Weighted clusters for the SU(3) Heisenberg model on the stacked maple-leaf lattice, J = (1, 1, 1, 1)

SU(3) spins, each with three colours, sit on the infinite stacked maple-leaf lattice (identical layers directly above each other). Its 3D cell has six sites (A1 to A6), and A4(0,−1,0) is A4 shifted by (0,−1,0) cells. Each cell's 21 bonds form four symmetry classes:
class 1, J₁ = 1: A1–A2, A1–A5, A2–A5, A3–A4, A3–A6, A4–A6 (in a layer, making triangles)
class 2, J₂ = 1: A1–A4(0,−1,0), A2–A6, A3–A5(−1,0,0) (in a layer, making dimers)
class 3, J₃ = 1: A1–A3(1,0,0), A1–A6(0,−1,0), A2–A3, A2–A4(0,−1,0), A4–A5(−1,0,0), A5–A6 (in a layer, making hexagons)
class 4, J₄ = 1: A1–A1(0,0,1), A2–A2(0,0,1), A3–A3(0,0,1), A4–A4(0,0,1), A5–A5(0,0,1), A6–A6(0,0,1) (between layers, making chains)
H = Σ J Pᵢⱼ counts each bond once. Pᵢⱼ swaps two sites' colours. Bound the ground-state energy per site, e.

Bounds are rounded outwards (lower ones down, upper ones up), and a tiny safety margin can shift even round values. Gaps and percentages come from the printed numbers.

Let p₁, p₂, p₃, p₄ be the means of ⟨P⟩ over each class. Then e = p₁ + 0.5 p₂ + p₃ + p₄. The contents of Young diagrams with at most three rows show 2p₁ + p₂ + 2p₃ + 2p₄ ≥ −2 on a seven-arm star (A1, A2, A5, A1(0,0,1), A1(0,0,−1), A3(1,0,0), A4(0,−1,0), A6(0,−1,0)). Multiplying by 0.5 gives e ≥ −1.0000.

Any state bounds e from above. These repeat a unit along the given cell vectors, perhaps with commuting or disjoint gates on top, so that interval arithmetic can evaluate them on the infinite lattice.
optimized unit | repeated by | e ≤
18 unentangled spins | (1,1,−1) (1,0,1) (0,1,1) | 10⁻⁶
one 10-site and one 8-site cluster | (1,1,−1) (1,0,1) (0,1,1) | −0.3341
one 10-site and one 8-site cluster joined by six 3-site gates | (1,1,−1) (1,0,1) (0,1,1) | −0.4427

For Anderson's cluster bound, spread one cell's total couplings, 6 for p₁, 3 for p₂, 6 for p₃ and 6 for p₄, over the matching terms in a cluster, to make an operator W. Averaged over its symmetry copies, ⟨W⟩ = 6e in the ground state, so e ≥ λ/6 for its lowest eigenvalue λ. The weights can be tuned, and other terms added with weights that cancel over equivalent places, since neither changes that average. These are four of 28 clusters tried with tuned weights, each the best trade-off of bound and simplicity in its size range, except II, picked as a weaker contrast:
I, A1 with six of its seven neighbours: A1, A5, A2, A4(0,−1,0), A6(0,−1,0), A1(0,0,1), A1(0,0,−1)
II, a class-2 bond with six of its ten neighbours: A1, A4(0,−1,0), A2, A6(0,−1,0), A1(0,0,1), A1(0,0,−1), A4(0,−1,1), A4(0,−1,−1)
III, A1 with its seven neighbours and one further site: A1, A3(1,0,0), A5, A2, A4(0,−1,0), A6(0,−1,0), A5(0,−1,0), A1(0,0,1), A1(0,0,−1)
IV, A1 with its seven neighbours and three further sites: A1, A3(1,0,0), A5, A2, A4(0,−1,0), A6(0,−1,0), A4(1,0,0), A1(0,0,1), A1(0,0,−1), A3(1,0,1), A3(1,0,−1)

The table has certified lower bounds on e, with the number of free weights in brackets. The gap is from a row's best bound to the best trial state's energy, relative to 1.6094, that state's depth below the infinite-temperature energy 7/6.
cluster | sites | bonds by class | equal weights | tuned weights | added pair terms | added three-site terms | gap | seconds
I | 7 | 4+1+2+2 | −1.4835 | −1.3371 (4) | −1.3118 (5) | −1.2985 (7) | 53% | 0.5
II | 8 | 2+3+2+4 | −1.5679 | −1.4862 (1) | none free | −1.4783 (2) | 64% | 0.4
III | 9 | 4+2+4+2 | −1.6438 | −1.0001 (7) | −1.0001 (12) | −0.9970 (20) | 34% | 3
IV | 11 | 5+2+6+4 | −1.4244 | −1.0001 (10) | −0.9992 (19) | not run | 35% | 25
On III, tuned weights close 54% of the gap from −1.6438, added pair terms none and added three-site terms 0.26%. The 7 sites of I beat the 8 of II by 0.1798.

Number the sites of III from 1 to 9. Each row's terms share its weight evenly.
for | terms | equal weight | mean in a ground state of that W | tuned weight
p₁ | 1–3 | 1.5 | 0.293 | 3
p₁ | 1–4 | 1.5 | 0.402 | 3
p₁ | 3–4 | 1.5 | −0.831 | 0
p₁ | 5–6 | 1.5 | −0.834 | 0
p₂ | 1–5 | 1.5 | 0.160 | 3
p₂ | 2–3 | 1.5 | −0.969 | 0
p₃ | 1–2 | 1.5 | 0.233 | 3
p₃ | 1–6 | 1.5 | 0.170 | 3
p₃ | 4–5 | 1.5 | −0.469 | 0
p₃ | 6–7 | 1.5 | −0.928 | 0
p₄ | 1–8, 1–9 | 6 | −0.951 | 6
Equal weights let p₁ be −0.834 on 5–6 but 0.402 on the equivalent 1–4. Tuning gives these two terms the weights 0 and 3.0, and both means become −0.303 in a mixture of the tuned W's lowest states. For the Young diagrams [4,3,2], [4,4,1], [5,2,2], [5,3,1], [6,2,1], W's lowest levels are −6.0000, −6.0000, −6.0000, −6.0000, −6.0000, and no other sector goes below the least of them. With these rounded weights, interval Cholesky factorization proves W ≥ −6.0001, so e ≥ −1.0001.

The best lower bound is the table's entry for III with added three-site terms, whose certificate isn't printed. So −0.9970 ≤ e ≤ −0.4427, which is 0.4427 to 0.9970 below the unentangled state's 0.
uncertified mean | optimum of cluster III | best trial state | difference × coefficient in e
p₁ | −0.2771 | −0.2620 | 0.0151
p₂ | −0.3503 | −0.3342 | 0.0081
p₃ | −0.2347 | −0.0893 | 0.1454
p₄ | −0.3100 | 0.0756 | 0.3856
The last column adds up to 0.5542, which differs from cluster III's gap of 0.5543 owing to rounding.

Retuning cluster III, without added terms, at other values of J₃ gives these bounds, beside its uncertified means:
J₃ | e ≥ | p₁ | p₂ | p₃ | p₄
0.25 | −0.9522 | −0.39 | −0.42 | 0.12 | −0.38
0.5 | −0.9386 | −0.38 | −0.42 | −0.01 | −0.34
0.75 | −0.9562 | −0.36 | −0.39 | −0.13 | −0.30
1.25 | −1.0997 | −0.22 | −0.24 | −0.45 | −0.20
1.5 | −1.2198 | −0.16 | −0.22 | −0.51 | −0.18
2 | −1.4913 | −0.08 | −0.18 | −0.58 | −0.17
Used as a trial state at another J₃, the original ground state has energy e + (p₃)(J₃ − 1), which can't be below that row's bound. Since e ≤ −0.4427, J₃ = 0.25 gives p₃ ≤ (−0.9522 + 0.4427)/(−0.75) ≤ 0.680.